How a Zeeman field on O1 polarizes the rest of vinylene carbonate

Vinylene carbonate, C₃H₂O₃, is the planar ring O–C(O)–O–CH–CH, numbered 1 to 5 in that order, with O6 on C2. The ring atoms lie on a circle in the yz plane, with z pointing from its centre to C2 and numbers increasing from +z towards +y, and outside bonds are radial. Its bonds, and their symmetric copies, are O1–C2 = 1.37, O3–C4 = 1.36, C4–C5 = 1.35, C2–O6 = 1.19 and C–H = 1.09 Å. Ĥ is the Coulomb Hamiltonian of 8 π electrons (36 more are frozen) in 6 orbitals: π₁² π₂² π₃² π₄² of Hartree–Fock (RHF) in cc-pVDZ, and the 2 virtual π combinations closest to the STO-3G space. Its rounded integrals define a finite-basis problem, not the continuum one. Energies are in Eh, with totals counted from E(RHF) = −339.356 Eh. The Fock levels are π₁ −0.727 (28% each on O1 and O3), π₂ −0.592 (46% each on O1 and O3), π₃ −0.533 (57% on O6), π₄ −0.362 (33% each on C4 and C5), π₅ 0.250 (46% each on C4 and C5) and π₆ 0.259 (60% on C2). Percentages are uncertified weights of orbitals on atoms and, below, of vectors in excitations i → a of the RHF determinant (only the largest are listed).

ψ is the lowest of 57 ¹A₁ states (in C₂v), with energy E₀. Let O_b be the π spin S_z on atom b, in Löwdin-orthogonalized projections of the valence STO-3G functions. Adding −εO_a to Ĥ, where a is O1, changes ⟨O_b⟩ by εR_b to first order. Bound R_b, first when b is O3. Bounds are rounded outwards. Widths are taken from the printed bounds; other table entries, intermediate steps and diagnostics use unrounded values.

As an exception, the self-response's ratio to the uncoupled one comes from the printed numbers. Its range is rounded outwards.

R_b = 2⟨f|K⁻¹|g⟩, where K = Ĥ − E₀, and f and g are O_aψ and O_bψ, both triplets. An untimed diagonalization, then verified, supplies ψ and the gap in K ⪰ Δ for each symmetry in which f has a part:
symmetry | states | lowest state | Δ | f consists of | ‖f‖ | ‖g‖ | ⟨f, g⟩
³A₁ | 49 | 53% π₃ → π₆ | 0.291 | 37% π₁ → π₆ and 36% π₂ → π₅ | 0.1599 | 0.1599 | 0.0256
³B₂ | 56 | 91% π₄ → π₅ | 0.206 | 63% π₂ → π₆ and 20% π₁ → π₅ | 0.1579 | 0.1579 | −0.0249

For any x and y, with residuals r = f − Kx and s = g − Ky, J = ⟨f, y⟩ + ⟨x, s⟩ is off by ⟨r|K⁻¹|s⟩. As ‖2K⁻¹ − 1/Δ‖ ≤ 1/Δ, R_b lies in 2J + (⟨r, s⟩ ± ‖r‖‖s‖)/Δ, summed over symmetries (Barnsley–Robinson). With x = y = 0 this is (0.02558 ± 0.1599×0.1599)/0.291 + (−0.02494 ± 0.1579×0.1579)/0.206 ≈ [−0.25, 0.18]. Taking x = f/ω, with f's mean excitation energy ω = 0.489 and 0.507, and y likewise, gives 0.0062 + (0.001727 ± 0.04156×0.04156)/0.291 + (−0.0009971 ± 0.03158×0.03158)/0.206 ≈ [−0.004, 0.019]. Later rows make J stationary in larger spaces: the span of O_cψ over all atoms c, or excitations of the determinant. Widths are relative to the uncertified R_b = 0.00855.
x and y | dimension | ms | 2J | centre shift | ± | R_b | relative width | R_a
x = y = 0 | 0 | 0.5 | 0 | −0.033 | 0.209 | [−0.25, 0.18] | 5030% | [0.00, 0.42]
x ∝ f, y ∝ g | 2 | 0.4 | 0.0062 | 0.0011 | 0.0108 | [−0.004, 0.019] | 269% | [0.202, 0.225]
span of all O_cψ | 5 | 0.7 | 0.0058 | 0.0017 | 0.0065 | [0.000, 0.014] | 164% | [0.211, 0.225]
singles | 8 | 0.5 | 0.009 | −0.01 | 0.06 | [−0.07, 0.06] | 1520% | [0.19, 0.32]
up to doubles | 42 | 0.5 | 0.0075 | −0.0042 | 0.0456 | [−0.043, 0.049] | 1080% | [0.199, 0.292]
up to triples | 90 | 0.6 | 0.008558 | −0.000099 | 0.000498 | [0.00796, 0.00896] | 12% | [0.21697, 0.21798]

Pooling the symmetries, with one gap and total norms, would make the doubles' interval 1.2 times as wide. The 5 vectors made from the correlated ψ give an interval 6.6 times narrower than the 42 excitations of the determinant.

For all atoms, beside the uncertified sum over uncoupled RHF orbitals:
b | bonds from O1 | ⟨f, g⟩ | uncoupled | x ∝ f, y ∝ g | span of all O_cψ | up to triples | first of all the trial spaces to fix the sign
O1 | 0 | 0.0505 | 0.112 | [0.202, 0.225] | [0.211, 0.225] | [0.21697, 0.21798] | x ∝ f, y ∝ g
C2 | 1 | −0.0202 | −0.041 | [−0.069, −0.037] | [−0.052, −0.039] | [−0.04626, −0.04546] | x ∝ f, y ∝ g
C5 | 1 | −0.0093 | −0.010 | [0.002, 0.065] | [0.027, 0.064] | [0.0439, 0.0453] | x ∝ f, y ∝ g
O3 | 2 | 0.0006 | −0.001 | [−0.004, 0.019] | [0.000, 0.014] | [0.00796, 0.00896] | up to triples
C4 | 2 | −0.0097 | −0.029 | [−0.137, −0.074] | [−0.136, −0.098] | [−0.1171, −0.1157] | x ∝ f, y ∝ g
O6 | 2 | −0.0120 | −0.031 | [−0.114, −0.097] | [−0.1123, −0.1041] | [−0.10860, −0.10794] | x ∝ f, y ∝ g

Alternation of the sign with the number of bonds provably fails at C5, C4 and O6. The uncoupled estimate has the wrong sign at C5. By the best bounds on R_a, the self-response is 1.93 to 1.95 times the uncoupled one.